Stability against breakup of charges (+3, +3, −2, −2, −2) of masses (10, 10, 3, 1, 1) in a plane

Five point charges move in a continuous plane, with H = Σ pᵢ²/2mᵢ + Σᵢ<ⱼ qᵢqⱼ/rᵢⱼ and ħ = 1. Particles 1 to 5 have charges +3, +3, −2, −2, −2 and masses 10, 10, 3, 1, 1. E is the bottom of the spectrum, at zero total momentum, with identical particles symmetric in space. Labels such as 13 name groups of particles. Is there a bound state, and by how much?

All bounds are rounded outwards (lower ones down, upper ones up). Percentages come from the printed numbers and, except the first trial function's, are rounded down.

By the HVZ theorem the continuum starts at the lowest breakup into two fragments. A trial energy proves binding only against lower bounds on those. A fragment with no attraction counts as 0, and a pair with attraction −g/r and ν = 1/mᵢ + 1/mⱼ has −2g²/ν. Triples are bounded below by a verified local energy (Barta) or by their pairs, and quadruples by a splitting into triples. Upper bounds come from Gaussians or from their own breakups. Rounded outwards:
13, 23: g = 6, ν = 13/30, energy [−166.154, −166.153]
14, 15, 24, 25: g = 6, ν = 1.1, energy [−65.455, −65.454]
123: [−166.406, −166.153], not shown to be below its pair 13
124, 125: [−65.575, −65.454], not shown to be below its pair 14
134, 135, 234, 235: [−177.341, −176.557], at least 6.2% below its pair 13
145, 245: [−88.364, −87.993], at least 34% below its pair 14
1234, 1235: [−280.065, −243.534]
1245: [−170.726, −144.071]
1345, 2345: [−180.921, −176.557]

The breakups, up to symmetry, are:
fragments | their charges | energy
145 + 23 | −1, +1 | [−254.518, −254.146]
1234 + 5 | +2, −2 | [−280.065, −243.534]
134 + 25 | −1, +1 | [−242.796, −242.011]
1345 + 2 | −3, +3 | [−180.921, −176.557]
123 + 45 | +4, −4 | [−166.406, −166.153]
1245 + 3 | +2, −2 | [−170.726, −144.071]
124 + 35 | +4, −4 | [−65.575, −65.454]
345 + 12 | −6, +6 | 0
The threshold is in [−280.065, −254.146]. If the lowest breakup has oppositely charged fragments, their 1/r tail binds them. Here every breakup is of that type. So the system is bound whatever a trial function gives.

A first trial function is exp(−Σ aᵢⱼrᵢⱼ²), with a₁₃ = a₂₃ = 90, a₁₄ = a₁₅ = a₂₄ = a₂₅ = 18 and the rest zero. Its kinetic energy is Σaν ≈ (2 × 90 × 13/30 + 4 × 18 × 1.1) ≈ 157.2. Each ⟨1/r⟩ is √(2π/Ω), where Ω is the pair's resistance in a network of conductances aᵢⱼ: Ω₁₂ = 0.01587, Ω₁₃ = Ω₂₃ = 0.009524, Ω₁₄ = Ω₁₅ = Ω₂₄ = Ω₂₅ = 0.03175, Ω₃₄ = Ω₃₅ = 0.03333, Ω₄₅ = 0.05556. The potential energy is 9 × 19.90 − 12 × 25.69 − 24 × 14.07 + 8 × 13.73 + 4 × 10.63 ≈ −314.5. The total, about −157.3, is 44% short of −280.065.

Sums of such Gaussians, symmetrized and with every aᵢⱼ locally optimized as a random search adds terms, under a growing cap on their widths, give in ball arithmetic the upper bounds U. Margins are relative, and rounded down.
Gaussians | U | margin below −280.065 | below −254.146 (no proof) | seconds
1 | −211.9 | −24.4% | −16.7% | 0.02
4 | −270.1 | −3.56% | 6.27% | 0.1
12 | −285.5 | 1.94% | 12.3% | 0.7
35 | −290.554 | 3.74% | 14.3% | 2.2
100 | −291.494 | 4.08% | 14.6% | 6.8
300 | −291.635 | 4.13% | 14.7% | 38

U first passes −280.065 with 12 Gaussians. The system is bound, by at least 11.5. A separate splitting of H into triples gives E ≥ −392.48, so the binding energy is at most 139.

In the last trial state (⟨1/r⟩ is rounded so as to raise the energy, and ⟨r⟩ is uncertified):
pairs | qᵢqⱼ | ⟨1/r⟩ | ⟨r⟩ | ⟨r⟩ of the pair alone
12 | +9 | 15.326 | 0.0850 | –
13, 23 | −6 | 37.473 | 0.0596 | 0.0361
14, 15, 24, 25 | −6 | 17.875 | 0.108 | 0.0917
34, 35 | +4 | 14.344 | 0.118 | –
45 | +4 | 10.689 | 0.152 | –